Ground-state bootstrap of coupled anharmonic modes

On the whole of ℝ², with ħ = 1, H = ½(p_x² + p_y²) + V and
  V = x² + 0.25x⁴ − 0.5y² + 0.25y⁴ + x²y.
Bound the ground energy E₀ on both sides.

Bounds, including derived ones, are rounded outwards (lower ones down, upper ones up). Widths and growth factors come from the printed numbers, and keep two significant digits.

The ground state is invariant under x → −x. The partial derivatives of V are
  V_x = x³ + 2xy + 2x
  V_y = y³ + x² − y
Stationarity, ⟨[H, O]⟩ = 0, gives
  O = xp_x: ⟨p_x²⟩ = ⟨x⁴⟩ + 2⟨x²y⟩ + 2⟨x²⟩
  O = yp_y: ⟨p_y²⟩ = ⟨y⁴⟩ + ⟨x²y⟩ − ⟨y²⟩
  O = p_y: ⟨y³⟩ + ⟨x²⟩ − ⟨y⟩ = 0
So E₀ = ⟨ε⟩, with ε = 0.75x⁴ + 0.75y⁴ + 2.5x²y + 2x² − y².

Every state has ⟨O†O⟩ ≥ 0, and the ground state also has ⟨O†[H, O]⟩ ≥ 0, as O cannot lower its energy. For O = ∂_x + W, with a polynomial W, these are ⟨P⟩ ≥ 0 and ⟨N⟩ ≥ 0, where
  P = xV_x + W² − W_x, N = ½V_xx − 2WV_x + 0.5|∇W|², and likewise in the other variables.

From below:
  O = ∂_x + 1.4x + 0.5xy: P₁ = x⁴ + 0.25x²y² + 3.4x²y + 3.96x² − 0.5y − 1.4
  O = ∂_y + 0.2 + 0.4y + 0.6x² − 0.3y²: P₂ = 0.36x⁴ − 0.36x²y² + 1.09y⁴ + 1.48x²y − 0.24y³ + 0.24x² − 0.96y² + 0.76y − 0.36
  ε − 0.5P₁ − 0.5P₂ = 0.07x⁴ + 0.055x²y² + 0.205y⁴ + 0.06x²y + 0.12y³ − 0.1x² − 0.52y² − 0.13y + 0.88
This equals 0.46 + vᵀGv, where the positive pivots of G's Gaussian elimination show that it is a sum of squares:
  v = (y², x², y, 1), G = [0.205, 0.0275, 0.06, −0.28; 0.0275, 0.07, 0.03, −0.05; 0.06, 0.03, 0.04, −0.065; −0.28, −0.05, −0.065, 0.42], pivots ≈ 0.21, 0.066, 0.015, 0.0060
Hence E₀ ≥ 0.46.

From above:
  O = ∂_x + 2.2x: N₃ = −4.4x⁴ − 8.8x²y − 7.3x² + y + 3.42
  O = ∂_y + 2y: N₄ = −4y⁴ − 4x²y + 5.5y² + 1.5
  −ε − 0.22N₃ − 0.2N₄ + 0.04V_y = 0.218x⁴ + 0.05y⁴ + 0.236x²y + 0.04y³ − 0.354x² − 0.1y² − 0.26y − 1.0524
This equals −1.37 + vᵀGv:
  v = (y², x², y, 1), G = [0.05, 0, 0.02, −0.087; 0, 0.218, 0.118, −0.177; 0.02, 0.118, 0.074, −0.13; −0.087, −0.177, −0.13, 0.3176], pivots ≈ 0.050, 0.22, 0.0021, 0.022
Hence E₀ ≤ 1.37.

Give weight 1 to x and y and weight 2 to each momentum. Both conditions, for all O up to a total weight, and stationarity, for products of two such O, form a semidefinite program in the moments. Its least and greatest ⟨H⟩ bound E₀, and its duals are checked exactly. The width between the bounds is relative to the zero-point energy, E₀ − min V ≈ 1.05.

constraints | free moments | lower | upper | width | seconds
⟨V⟩ with position moments only | 8 | −0.2501 | none | — | 0.01
weight 2, without ⟨O†[H, O]⟩ ≥ 0 | 7 | 0.521 | none | — | 0.02
weight 2 (8 operators) | 10 | 0.521 | 1.324 | 0.76 | 0.04
weight 3 (16 operators) | 20 | 0.787 | 0.913 | 0.12 | 0.07
weight 4 (30 operators) | 30 | 0.80399 | 0.8112 | 0.0069 | 0.2
weight 5 (50 operators) | 48 | 0.8041694 | 0.804198 | 2.7×10⁻⁵ | 0.7
weight 6 (80 operators) | 65 | 0.80417041 | 0.80417069 | 2.7×10⁻⁷ | 2

Trial states give E₀ ≤ 0.839 (Hartree product) and E₀ ≤ 0.80417044 (44 oscillator states a variable). The bootstrap's upper bound passes the first at weight 4.

With constraints left out at weight 5, each bound's distance from the opposite end of the best interval, [0.80417041, 0.80417044], grows by the factor in brackets:

restriction | lower | upper
no product of two momenta | 0.804108 (×60) | 0.8053 (×41)
no O above weight 2 mixes variables | 0.80383 (×330) | 0.830 (×940)
⟨O†O⟩ only to weight 4 | 0.804149 (×21) | 0.8054 (×45)
no O of weight 5 acts on x | 0.804143 (×26) | 0.80498 (×29)
no O of weight 5 acts on y | 0.80402 (×140) | 0.8103 (×220)

The same constraints bound other means. The further columns are uncertified.

mean of | certified at weight 5 | a loose optimum at weight 2, without ⟨O†[H, O]⟩ ≥ 0 | Hartree product state
y | [−0.57123, −0.57114] | −0.18 | −0.58
x² | [0.40530, 0.40532] | 0.44 | 0.37
y² | [0.89519, 0.89527] | 1.30 | 0.86
x²y² | [0.44782, 0.44787] | 0.61 | 0.32
x⁴ | [0.47621, 0.47625] | 0.32 | 0.38
p_x² | [0.66889, 0.66893] | 0.67 | 0.69

The covariance of x² and y² is in [0.08494, 0.08505], so they are correlated. O = x − 0.49xy − 0.04x³ has zero mean, ⟨O[H, O]⟩ ≤ 0.8727 and ⟨O²⟩ ≥ 0.7619, so E₁ − E₀ ≤ 1.146 (diagonalization gives 0.793). The variance of x is at least 0.405, so the dipole sum rule makes its polarizability at least 4 × 0.405² ≥ 0.656.